Three electrons on a ring with a lattice of two wells

Three electrons (ħ = m = 1) move in the continuum on a ring of circumference 6, with −3 ≤ x ≤ 3, in the potential v(x) = −0.2 cos(πx/1.5). They have the softened Coulomb repulsion w(r) = 0.5/√(r² + 0.0625) along the chord r = (6/π)|sin(πΔx/6)|. E is the lowest doublet without flux. What does a flux Φ of half a quantum do?

Bounds, including those on w and one-electron levels, are rounded outwards (lower ones down, upper ones up). Gaps come from the printed numbers.

The lowest one-electron levels are:
Φ | orbital | free wavenumber | energy to first order in v | certified at least
0 | 1 | 0 | 0 + 0 | −0.010
0 | 2, 3 | ±(1/3)π | 0.548 + 0 ± 0.100 | 0.446, 0.645
0 | 4, 5 | ±(2/3)π | 2.193 + 0 ± 0 | 2.191, 2.200
0 | 6, 7 | ±π | 4.935 + 0 ± 0 | 4.935, 4.935
½ | 1, 2 | ±(1/6)π | 0.137 + 0 ± 0 | 0.125, 0.125
½ | 3, 4 | ±(1/2)π | 1.234 + 0 ± 0 | 1.240, 1.240
Dropping w gives E ≥ −2 × 0.010 + 0.446 = 0.426, and w ≥ w(6/π) ≥ 0.259 for each of three pairs raises that to 1.203.

A preliminary trial state gives E ≤ 1.82. Bazley's inequality w ≥ P[P(w + c)⁻¹P]⁻¹P − c holds for any projection P and shift c > 0. If P keeps the orbital products with energy under the cutoff 1.82 + 3c, all others stay at or above 1.82, and a finite matrix gives the bound. Projected singly, the pairs in the orbitals (1,1,2), even or odd under exchange, would trade means for harmonic means:
pair | number | ⟨w⟩ | 1/⟨1/(w + 0.2)⟩ − 0.2
(1,1) even | 1 | 0.571 | 0.429
(1,2) odd | 1.5 | 0.582 − 0.266 ≈ 0.316 | 0.304
(1,2) even | 0.5 | 0.582 + 0.266 ≈ 0.848 | 0.647
First order is about 0.426 + 0.571 + 1.5 × 0.316 + 0.5 × 0.848 ≈ 1.895. The cutoff 2.42 keeps ten doublets and gives 1.698. The best trial state's main configurations in the first eight orbitals have these uncertified weights.
orbitals | energy | in that matrix's lowest state | in the best trial state
(1,1,2) | −2 × 0.010 + 0.446 = 0.426 | 0.9854 | 0.9592
(2,3,3) | 0.446 + 2 × 0.645 = 1.736 | 0.0146 | 0.0232
(1,2,5) | −0.010 + 0.446 + 2.200 = 2.636 | left out | 0.0086
(1,3,4) | −0.010 + 0.645 + 2.191 = 2.826 | left out | 0.0066
(2,4,4) | 0.446 + 2 × 2.191 = 4.828 | left out | 0.0008
(2,5,5) | 0.446 + 2 × 2.200 = 4.846 | left out | 0.0008
(1,4,7) | −0.010 + 2.191 + 4.935 = 7.116 | left out | 0.0002
all others | – | under 0.0005 | 0.0006

Rayleigh–Ritz gives upper bounds, and gaps are relative to w's effect, 1.38.
c | cutoff | states | lower | upper | gap | time
0.2 | 2.42 | 10 | 1.69 | 1.87 | 13% | 60 ms
1 | 4.82 | 30 | 1.779 | 1.824 | 3.3% | 50 ms
3 | 10.82 | 120 | 1.8048 | 1.8113 | 0.47% | 70 ms
7 | 22.82 | 378 | 1.8090 | 1.8102 | 0.087% | 0.19 s
15 | 46.82 | 1092 | 1.80981 | 1.80996 | 0.011% | 1.4 s
So 1.80981 ≤ E ≤ 1.80996. The trial state has ⟨Σw⟩ ≈ 1.30 and largest natural occupations 1.936, 0.993, 0.053, 0.009.

The same method encloses the other states.
state | bound without w | main orbitals and weight | lower | upper | minus E
lowest quartet at Φ = 0 | 1.081 | (1,2,3), over 99% | 2.1480995 | 2.1481031 | [0.3381395, 0.3382931]
lowest doublet at Φ = ½ | 0.375 | degenerate | 1.74471 | 1.74485 | [−0.06525, −0.06496]
lowest quartet at Φ = ½ | 1.490 | degenerate | 2.5565763 | 2.5565799 | [0.7466163, 0.7467699]
The flux lowers the ground state by between 0.06496 and 0.06525. The ground state is a doublet at both fluxes.

Other repulsions give:
w | ground state at Φ = 0 | at Φ = ½ | shift
0.05/√(r² + 0.0625) | doublet [0.57387, 0.57389] | doublet [0.52071, 0.52073] | [−0.05318, −0.05314]
0.125/√(r² + 0.0625) | doublet [0.78932, 0.78939] | doublet [0.73521, 0.73528] | [−0.05418, −0.05404]
0.25/√(r² + 0.0625) | doublet [1.13951, 1.13973] | doublet [1.08269, 1.08289] | [−0.05704, −0.05662]
0.75/√(r² + 0.0625) | doublet [2.44464, 2.44552] | doublet [2.36966, 2.37045] | [−0.07586, −0.07419]